Which solvable potential comes closest to a potential that changes its power in two dimensions?

In the continuum in two dimensions, H = −∇² + V(r) (ħ = 1, mass ½), with V(r) = 0.5r³/(1 + r). With n radial nodes, bound the levels (n = 0, |m| = 1), (n = 1, m = 0), (n = 0, |m| = 2) and (n = 2, m = 0) by pointwise comparison with solvable potentials. Errors, in brackets, are relative to the kinetic energy.

Bounds are rounded outwards (lower ones down, upper ones up). Errors and the gap come from the printed numbers.

Let U be V plus the centrifugal term. If U − W ≥ c everywhere, min–max puts each level above c plus W's level, and U − W ≤ c puts it below. Each c is proved in interval arithmetic, for rounded parameters. Only some of the forms tried are listed. On each side the last is the best, leaving aside any that barely improves on a simpler one. Errors are measured from the middle of the node count's interval.

For n = 0, |m| = 1, U = 0.5r³/(1 + r) + 0.75/r², and a validated node count gives 2.3121 < E < 2.3122, with a kinetic energy near 1.24.
- The Coulomb form, W = s(s − 1)/r² − b/r, has the level −b²/(2n + 2s)². With s = 1.5 and b = 2.86: W = 0.75/r² − 2.86/r and U − W ≥ 2.574, tightest at r ≈ 1.6. Adding −(2.86/3)² ≈ −0.909 gives E ≥ 1.66 (53%).
- The oscillator form, W = s(s − 1)/r² + b²r², has the level b(4n + 2s + 1). With s = 1.5 and b = 0.615: W = 0.75/r² + 0.378225r² and U − W ≥ −0.1841, tightest at r ≈ 1.8. Adding 0.615·4 ≈ 2.4600 gives E ≥ 2.275 (3.0%).
- From below, the search found no gain from moving s away from 1.5 in the Coulomb and oscillator forms.
- Oscillator, with s = 1.5 and b = 0.708: W = 0.75/r² + 0.501264r² and U − W ≤ 0, tightest at r = 0. Adding 0.708·4 ≈ 2.832 gives E ≤ 2.84 (43%).
- Pseudoharmonic, with s = 1.71 and b = 0.708: W = 1.2141/r² + 0.501264r² and U − W ≤ −0.644, tightest at r ≈ 1.3. Adding 0.708·4.42 ≈ 3.129 gives E ≤ 2.49 (14%).
- The trigonometric Rosen–Morse form, W = s(s − 1)α²/sin²(αr) − bα cot(αr), has the level −b²/(2n + 2s)² + α²(n + s)² inside a wall at π/α. With α = 0.76, s = 1.97 and b = 2.32: W = 1.10373584/sin²(0.76r) − 1.7632 cot(0.76r) and U − W ≤ 0.531, tightest at r ≈ 1.0 and 2.3. Adding 1.4972² − (2.32/3.94)² ≈ 1.895 gives E ≤ 2.43 (9.5%).
The gap is 13%. This is how far the two best curves lie from U:
r | 0.59 | 1.1 | 1.6 | 2.3 | 3
probability inside r | 2% | 17% | 47% | 84% | 98%
oscillator, below | 0.117 | 0.043 | 0.004 | 0.027 | 0.155
trigonometric Rosen–Morse, above | 0.520 | 0.006 | 0.052 | 0.001 | 0.502

For n = 1, m = 0, U = 0.5r³/(1 + r) − 0.25/r², and a validated node count gives 3.5974 < E < 3.5975, with a kinetic energy near 1.92.
- Oscillator, with s = 0.5 and b = 0.63: W = −0.25/r² + 0.3969r² and U − W ≥ −0.2573, tightest at r ≈ 2.2. Adding 0.63·6 ≈ 3.7800 gives E ≥ 3.522 (3.9%).
- Trigonometric Rosen–Morse, with α = 0.77, s = 1.26 and b = 2.04: W = 0.19423404/sin²(0.77r) − 1.5708 cot(0.77r) and U − W ≤ 1.564, tightest at r ≈ 0.55 and 2.9. Adding 1.7402² − (2.04/4.52)² ≈ 2.825 gives E ≤ 4.39 (41%).
- Oscillator, with s = 0.5 and b = 0.708: W = −0.25/r² + 0.501264r² and U − W ≤ 0, tightest at r = 0. Adding 0.708·6 ≈ 4.248 gives E ≤ 4.25 (34%).

For n = 0, |m| = 2, U = 0.5r³/(1 + r) + 3.75/r², and a validated node count gives 3.5554 < E < 3.5555, with a kinetic energy near 1.90.
- Oscillator, with s = 2.5 and b = 0.63: W = 3.75/r² + 0.3969r² and U − W ≥ −0.2573, tightest at r ≈ 2.2. Adding 0.63·6 ≈ 3.7800 gives E ≥ 3.522 (1.8%).
- Oscillator, with s = 2.5 and b = 0.708: W = 3.75/r² + 0.501264r² and U − W ≤ 0, tightest at r = 0. Adding 0.708·6 ≈ 4.248 gives E ≤ 4.25 (37%).
- Pseudoharmonic, with s = 2.8 and b = 0.708: W = 5.04/r² + 0.501264r² and U − W ≤ −0.98, tightest at r ≈ 1.8. Adding 0.708·6.6 ≈ 4.673 gives E ≤ 3.70 (7.6%).
- Trigonometric Rosen–Morse, with α = 0.59, s = 3.23 and b = 5.06: W = 2.50732949/sin²(0.59r) − 2.9854 cot(0.59r) and U − W ≤ 0.6003, tightest at r ≈ 1.4 and 2.8. Adding 1.9057² − (5.06/6.46)² ≈ 3.0182 gives E ≤ 3.619 (3.3%).

For n = 2, m = 0, U = 0.5r³/(1 + r) − 0.25/r², and a validated node count gives 6.179 < E < 6.180, with a kinetic energy near 3.26.
- Oscillator, with s = 0.5 and b = 0.645: W = −0.25/r² + 0.416025r² and U − W ≥ −0.374, tightest at r ≈ 2.8. Adding 0.645·10 ≈ 6.450 gives E ≥ 6.07 (3.4%).
- Trigonometric Rosen–Morse, with α = 0.64, s = 1.52 and b = 3.42: W = 0.32374784/sin²(0.64r) − 2.1888 cot(0.64r) and U − W ≤ 2.496, tightest at r ≈ 0.60 and 3.6. Adding 2.2528² − (3.42/7.04)² ≈ 4.839 gives E ≤ 7.34 (36%).
- Oscillator, with s = 0.5 and b = 0.708: W = −0.25/r² + 0.501264r² and U − W ≤ 0, tightest at r = 0. Adding 0.708·10 ≈ 7.080 gives E ≤ 7.08 (28%).

By these comparisons, the step from (n = 0, |m| = 2) up to (n = 1, m = 0) is between −0.10 and 0.73, which leaves their order open.